Do 5dσ and 5gπ cross in AlHe¹⁴⁺?

An electron in ℝ³ has H = −½Δ − 13/r_A − 2/r_B in atomic units, with A and B fixed R apart. In ξ = (r_A+r_B)/R and η = (r_B−r_A)/R, the level 5dσ has axial angular momentum m = 0, 2 nodes in ξ and 2 nodes in η, and 5gπ has m = 1, no node in ξ and 3 nodes in η (the names are those of the united atom). Are their energies E(R) ever equal?

Bounds are rounded outwards (lower ones down, upper ones up). The column "apart by at least" and the percentage come from the printed bounds.

5dσ starts from charge 15's 5d as −9/2 − (156/175)R². 3sσ, 4pσ and 5dσ never cross, so at large R they end at −169/18 (n = 3 on A), −169/32 (n = 4 on A) and −169/50 (n = 5 on A), 5dσ with parabolic numbers n₁ = 2, n₂ = 2. There it is about −169/50 − 2/R.
5gπ starts from charge 15's 5g as −9/2 − 0.1148R². 2pπ, 3dπ, 4fπ and 5gπ never cross, so at large R they end at −169/8 (n = 2 on A), −169/18 (n = 3 on A), −169/32 (n = 4 on A) and −169/50 (n = 5 on A), 5gπ with parabolic numbers n₁ = 0, n₂ = 3. There it is about −169/50 − 2/R − 45/(13R²).
These series put 5dσ lower at small R and 5gπ lower at large R.

With E = −2p²/R², 2r_Ar_B(H−E) is the sum of X = −∂(ξ²−1)∂ + m²/(ξ²−1) + p²(ξ²−1) − 15Rξ on ξ > 1 and Y = −∂(1−η²)∂ + m²/(1−η²) + p²(1−η²) − 11Rη on |η| < 1. 5dσ pairs X's third eigenvalue α with Y's third β, and 5gπ the lowest with the fourth. As α + β grows with p and vanishes at the level, a level is above a trial energy exactly when its α + β > 0 there. On Laguerre and Legendre series, X and Y are diagonal plus a sum of squares. Dropping the squares beyond a cut gives exact floors under α and β, and zeroing the coefficients beyond it gives ceilings.
At R = 0.8 and p = 1.22, 5dσ has α ≤ −8.59 and β ≤ 8.43, so α + β ≤ −0.16; 5gπ has α ≥ −20.9 and β ≥ 21.1, so α + β ≥ 0.2. So 5dσ < −2(1.22/0.8)² < 5gπ.
At R = 1.2 and p = 1.81, 5dσ has α ≥ −10.1 and β ≥ 10.3, so α + β ≥ 0.2; 5gπ has α ≤ −23.1 and β ≤ 22.7, so α + β ≤ −0.4. So 5gπ < −2(1.81/1.2)² < 5dσ.
Hence they cross between 0.8 and 1.2. At 1.2, cuts at N Laguerre and L Legendre terms give:
N | L | 5gπ | 5dσ | apart by at least | time
4 | 5 | [−5.29, −4.52] | [−4.78, −4.35] | overlap | 10 ms
4 | 7 | [−4.682, −4.664] | [−4.498, −4.439] | 0.166 | 10 ms
5 | 9 | [−4.666, −4.665] | [−4.480, −4.479] | 0.185 | 10 ms

Bisecting [0.8, 1.2], with cuts that enclose each level to 1/30 of their difference before rounding:
R | 5dσ | 5gπ | lower | N, L (each the larger of the two levels')
1 | [−4.593, −4.592] | [−4.618, −4.617] | 5gπ | 5, 8
0.9 | [−4.653, −4.651] | [−4.596, −4.595] | 5dσ | 5, 8
0.95 | [−4.623, −4.622] | [−4.607, −4.606] | 5dσ | 5, 8
0.98 | [−4.6046, −4.6044] | [−4.6131, −4.6128] | 5gπ | 5, 8
0.96 | [−4.6165, −4.6163] | [−4.6086, −4.6084] | 5dσ | 5, 8
0.97 | [−4.61044, −4.61043] | [−4.61065, −4.61064] | 5gπ | 6, 9
0.965 | [−4.6135, −4.6133] | [−4.6096, −4.6095] | 5dσ | 5, 9
0.968 | [−4.6117, −4.6116] | [−4.6102, −4.6101] | 5dσ | 5, 9
A crossing lies in [0.968, 0.97], a range of 0.21%. The product RE falls as R grows, by the virial theorem, so the energy there is between 0.97×(−4.6105)/0.968 ≥ −4.621 and 0.968×(−4.6116)/0.97 ≤ −4.602, using long cuts for 5dσ's floor at 0.97 and its ceiling at 0.968.

There, uncertified, 5dσ has kinetic energy 4.04, ⟨ξ⟩ = 2.38 and ⟨η⟩ = −0.21 in its eigenfunctions of X and Y, and 5gπ has 4.83, 3.03 and −0.12, so the slopes differ by 0.79/0.968 ≈ 0.82.

Since RE falls, on a stretch [x, y] the difference 5dσ − 5gπ is at least (y × 5dσ's floor at y − x × 5gπ's ceiling at x)/y:
on [2.18, 2.5], (2.18×4.76 − 2.5×4.06)/2.5 ≥ 0.0907;
on [1.94, 2.18], (1.94×4.78 − 2.18×4.13)/2.18 ≥ 0.123;
on [1.75, 1.94], (1.75×4.77 − 1.94×4.19)/1.94 ≥ 0.112;
on [1.61, 1.75], (1.61×4.75 − 1.75×4.25)/1.75 ≥ 0.120;
on [1.5, 1.61], (1.5×4.73 − 1.61×4.3)/1.61 ≥ 0.106;
on [1.406, 1.5], (1.406×4.71 − 1.5×4.34)/1.5 ≥ 0.0748;
on [1.331, 1.406], (1.331×4.69 − 1.406×4.38)/1.406 ≥ 0.0598;
on [1.2, 1.223], (1.2×4.66 − 1.223×4.47)/1.223 ≥ 0.102.
With 2 more such stretches, not shown, that excludes a crossing from 1.2 to 2.5.